Gap between bands −2 and −1 in the continuum model of graphene twisted by 1°, with a 20 meV bias

Write wave vectors in the basis of two unit moiré reciprocal vectors, the second 60° anticlockwise of the first, so that G has integer entries and K = (1/3, 1/3). In one valley and in meV, layer 1 has 300 σ·p + 10 with p = k + G + K, and layer 2 has 300 σ·p − 10 with p = k + G − K. Tunnelling from 2 to 1 is T = Σ (40 + 120 σ·n) exp(iq·r), over q = (−1/3, −1/3), (2/3, −1/3), (−1/3, 2/3), where n is q's direction turned anticlockwise by 90°. Number the bands in order as …, −1, 1, …, continuing from the bare cones. Bound Δ = min E₋₁(k) − max E₋₂(k).

Bounds, including those on ‖W‖ and |k| below, are rounded outwards (lower ones down, upper ones up). Percentages and bounds on Δ come from the printed numbers.

T is 40 times one sum of three phases on its diagonal, and 120 times two others off it, and the three sums' squared sizes add up to 9. So W, which is all of H but the kinetic term, has ‖W‖ ≤ 3√(40² + 120²) + 10 ≤ 390.

H has no lowest level, so a truncated matrix A gives no bound by itself. In the window |E| < 140, and for |k| ≤ 0.578, an omitted wave keeps a margin d = 300(|G ± K| − 0.578) − 390 − 140. If every d is positive, the omitted block of H − E has an inverse between ±1/d, even while W is being switched on. So by the Schur complement, with N states kept, bands −2 and −1 lie between levels N/2 − 1 and N/2 of A − R and the same levels of A + R, where R = Σ W|p⟩⟨p|W/d over the omitted states. A bound counts only if it falls inside the window. Where a coarse search puts the edges:

states | least d | E₋₂ at (0, 1/12), in A | certified | E₋₁ at Γ, in A | certified
24 | 300(√(7/3) − 0.578) − 530 ≈ −245 | −65.91 | no bound | −22.65 | no bound
48 | 300(√(13/3) − 0.578) − 530 ≈ −79 | −64.51 | no bound | −22.42 | no bound
108 | 300(√(25/3) − 0.578) − 530 ≈ 163 | −64.634 | [−64.646, −64.620] | −22.122 | [−22.137, −22.107]

In A, E₋₂ is too low with 24 states and too high with 48 states, and E₋₁ is too low with 24 or 48 states. Threefold rotations leave 1/3 of the zone, a polygon with corners Γ = (0, 0), M′ = (1/2, −1/2), M = (0, 1/2), K′ = (2/3, −1/3) and K = (1/3, 1/3).

k | bare cones | E₋₂ | E₋₁
Γ | −173, −173 | [−67.1, −67.0] | [−22.2, −22.1]
M′ | −87, −87 | [−109.1, −108.7] | [−7.6, −7.5]
K | −173, 0 | [−110.3, −109.7] | [0.4, 0.7]
K′ | −173, 0 | [−116.3, −115.7] | [−0.9, −0.6]

A is affine in k. On a triangle, the top Ritz value of A + R in the centre's states up to band −2 is convex, and so greatest at a corner. Six triangles give E₋₂ ≤ −40.6:

corners | top Ritz value there
Γ, M, (1/6, 1/6) | −40.8, −100.8, −79.7
Γ, (1/3, −1/6), K | −42.3, −70.4, −95.1
Γ, M′, (1/3, −1/6) | −40.6, −100.0, −78.7
(1/6, 1/6), M, K | −78.6, −103.8, −105.7
(1/3, −1/6), M′, K′ | −77.5, −103.9, −111.7
(1/3, −1/6), K′, K | −76.8, −104.6, −86.4

For E₋₁, add to A − R a large multiple of the projector on the centre's states up to band −2. By its rank, the least eigenvalue is still at most the level that bounds E₋₁. That is concave, and so least at a corner. Six triangles give E₋₁ ≥ −43.2:

corners | least eigenvalue there
Γ, M, (1/6, 1/6) | −39.0, −20.3, −13.8
Γ, (1/3, −1/6), K | −43.2, −19.9, −24.4
Γ, M′, (1/3, −1/6) | −38.4, −20.7, −14.9
(1/6, 1/6), M, K | −14.8, −15.5, −5.1
(1/3, −1/6), M′, K′ | −15.8, −15.8, −6.6
(1/3, −1/6), K′, K | −17.5, −16.1, −27.4

Conversely, E₋₂ ≥ −64.646 at (0, 5/64), found by the bisection below, and E₋₁ ≤ −22.107 at Γ, so Δ ≤ 42.539. The slack is the distance to that, as a share of its size. Now bisect the worst cell repeatedly, each half keeping its parent's bound if that is better.

triangles | max E₋₂ ≤ | min E₋₁ ≥ | Δ ≥ | slack | time
6 + 6 | −40.6 | −43.2 | −2.6 | 106% | 0.5 s
24 + 24 | −64.0 | −23.3 | 40.7 | 4.3% | 2.1 s
100 + 100 | −64.593 | −22.137 | 42.456 | 0.20% | 9.6 s

So 42.456 ≤ Δ ≤ 42.539 meV. Discarding the cells whose bounds rule them out puts the maximum within 0.087 of (0, 5/64) and the minimum within 0.037 of Γ, up to symmetry.